Enclosing the natural occupation numbers of methyl acrylate

Methyl acrylate, C₄H₆O₂, has the SMILES C=CC(=O)OC, whose order numbers its heavy atoms. Its heavy atoms are held planar, with these (x, y, z) in Å and their images under x → −x: C1 (0, 0.03, −2.51), C2 (0, −0.58, −1.32), C3 (0, 0.21, −0.06), O4 (0, 1.42, 0.02), O5 (0, −0.62, 1.01), C6 (0, 0.04, 2.29), H on C1 (0, 1.12, −2.57), H on C1 (0, −0.52, −3.44), H on C6 (0.89, 0.66, 2.40), H on C6 (0, −0.76, 3.03). The other hydrogens lie on the outer bisectors, with C–H = 1.09 Å. π means odd in x. Ĥ is the Coulomb Hamiltonian of 8 π electrons (38 more are frozen) in 7 orbitals: π₁² π₂² π₃² π₄² of Hartree–Fock (RHF) in cc-pVDZ, and the 3 virtual π combinations closest to the STO-3G space. Its rounded integrals define a finite-basis problem, not the continuum one. Energies are in mEh, with totals counted from E(RHF) = −304.702 Eh. The Fock levels are π₁ −665 (39% on O5), π₂ −551 (26% on O4), π₃ −458 (49% on O5), π₄ −390 (47% on C2), π₅ 191 (37% on C1), π₆ 364 and π₇ 633 (52% on H). Percentages are uncertified weights of orbitals on atoms (all H together) and, below, of vectors in excitations i → a of the RHF determinant (only the largest are listed).

ψ is the lowest of 490 ¹A′ states (in Cs), and n₁ ≥ … ≥ n₇ are the eigenvalues of its spin-summed one-electron density matrix. Given sharp floors L under its energy and β under the next level, bound them from the energies E and occupations of trial states φ: configuration interaction truncated by excitation rank. Bounds are rounded outwards. Widths are taken from the printed bounds; other table entries, intermediate steps and diagnostics use unrounded values.

As an exception, sums of occupations come from their rounded bounds. The margin (±) from Weyl's inequality is rounded up.

The second ¹A′ level (44% π₃ → π₅), rounded down, is β = 331. A verified Cholesky factorization of Ĥ − β plus a rank-one term proves that only ψ lies below it (this step needs the whole matrix, and is not timed below). A converged Temple bound gives L ≈ −55.77043. By Eckart, the angle between φ and ψ has sin²θ ≤ (E − L)/(β − L). Half of any orbital's occupation is a probability, sin²α, and no measurement separates two states by more than their angle, so α moves by at most θ. By min–max this holds for each n_k.

CISD lies 2.0468 above L, so θ ≤ arcsin √(2.0468/386.770) ≈ 0.07282. Its n₅ = 0.0673 has α = 0.1845, so ψ's lies between 2 sin²(0.1845 − θ) and 2 sin²(0.1845 + θ), in [0.024, 0.130]. Its n₄ = 1.9370 has α = 1.3924, so ψ's lies between 2 sin²(1.3924 − θ) and 2 sin²(1.3924 + θ), in [1.876, 1.978]. Weyl's inequality with the trace distance gives only n₅ = 0.0673 ± 0.146, which does not even prove it positive. The last column divides by the uncertified true n₅ = 0.0742.
φ | dimension | ms to find φ | E − L | θ ≤ | true θ (uncertified) | n₄ of φ | of ψ | n₅ of φ | of ψ | width/n₅
RHF | 1 | <0.1 | 55.8 | 0.390 | 0.25 | 2 | [1.711, 2] | 0 | [0, 0.289] | 3.9
CISD | 91 | 0.6 | 2.05 | 0.0729 | 0.035 | 1.9370 | [1.876, 1.978] | 0.0673 | [0.024, 0.130] | 1.4
CISDT | 255 | 3 | 1.79 | 0.0680 | 0.032 | 1.9365 | [1.880, 1.976] | 0.0679 | [0.027, 0.126] | 1.3
CISDTQ | 420 | 8 | 0.0151 | 0.00624 | 0.0022 | 1.9304 | [1.9257, 1.9350] | 0.0741 | [0.0694, 0.0789] | 0.13
CISDTQ5 | 480 | 11 | 0.0107 | 0.00526 | 0.0018 | 1.9304 | [1.9265, 1.9343] | 0.0741 | [0.0701, 0.0782] | 0.11

With CISDTQ5's θ ≤ 0.00526:
occupation | φ's natural orbital | in φ | α | in ψ
n₁ | 61% π₁ | 1.9973 | 1.5341 | [1.9964, 1.9981]
n₂ | 47% π₂ | 1.9897 | 1.4990 | [1.9881, 1.9912]
n₃ | 49% π₂ | 1.9596 | 1.4282 | [1.9566, 1.9626]
n₄ | 99% π₄ | 1.9304 | 1.3832 | [1.9265, 1.9343]
n₅ | 88% π₅ | 0.0741 | 0.1937 | [0.0701, 0.0782]
n₆ | 88% π₆ | 0.0384 | 0.1391 | [0.0355, 0.0414]
n₇ | 100% π₇ | 0.0104 | 0.0723 | [0.0089, 0.0120]

The weak occupations, from n₅ on, add up to [0.114, 0.132], while 8 less the others gives [0.113, 0.133]. Between 0.02 and 1.98, a common rule for choosing active orbitals, lie n₃ to n₆, and provably no others. Lowering L by 0.1 would widen n₅ to [0.061, 0.088], by 1 to [0.040, 0.118] and by 10 to [0.002, 0.240].

Varying C2–C3 (moving its two sides rigidly), with new orbitals, CISDTQ5 gives:
C2–C3 | E − L | β − L | θ ≤ | n₄ of φ | of ψ | n₅ of φ | of ψ
1.30 Å | 0.00898 | 345 | 0.00511 | 1.9278 (π₄) | [1.9239, 1.9316] | 0.0788 (π₅) | [0.0748, 0.0828]
1.49 Å | 0.0107 | 387 | 0.00526 | 1.9304 (π₄) | [1.9265, 1.9343] | 0.0741 (π₅) | [0.0701, 0.0782]
1.60 Å | 0.0114 | 405 | 0.00530 | 1.9308 (π₄) | [1.9268, 1.9346] | 0.0725 (π₅) | [0.0685, 0.0766]
1.80 Å | 0.0121 | 427 | 0.00532 | 1.9304 (π₄) | [1.9264, 1.9343] | 0.0711 (π₅) | [0.0672, 0.0752]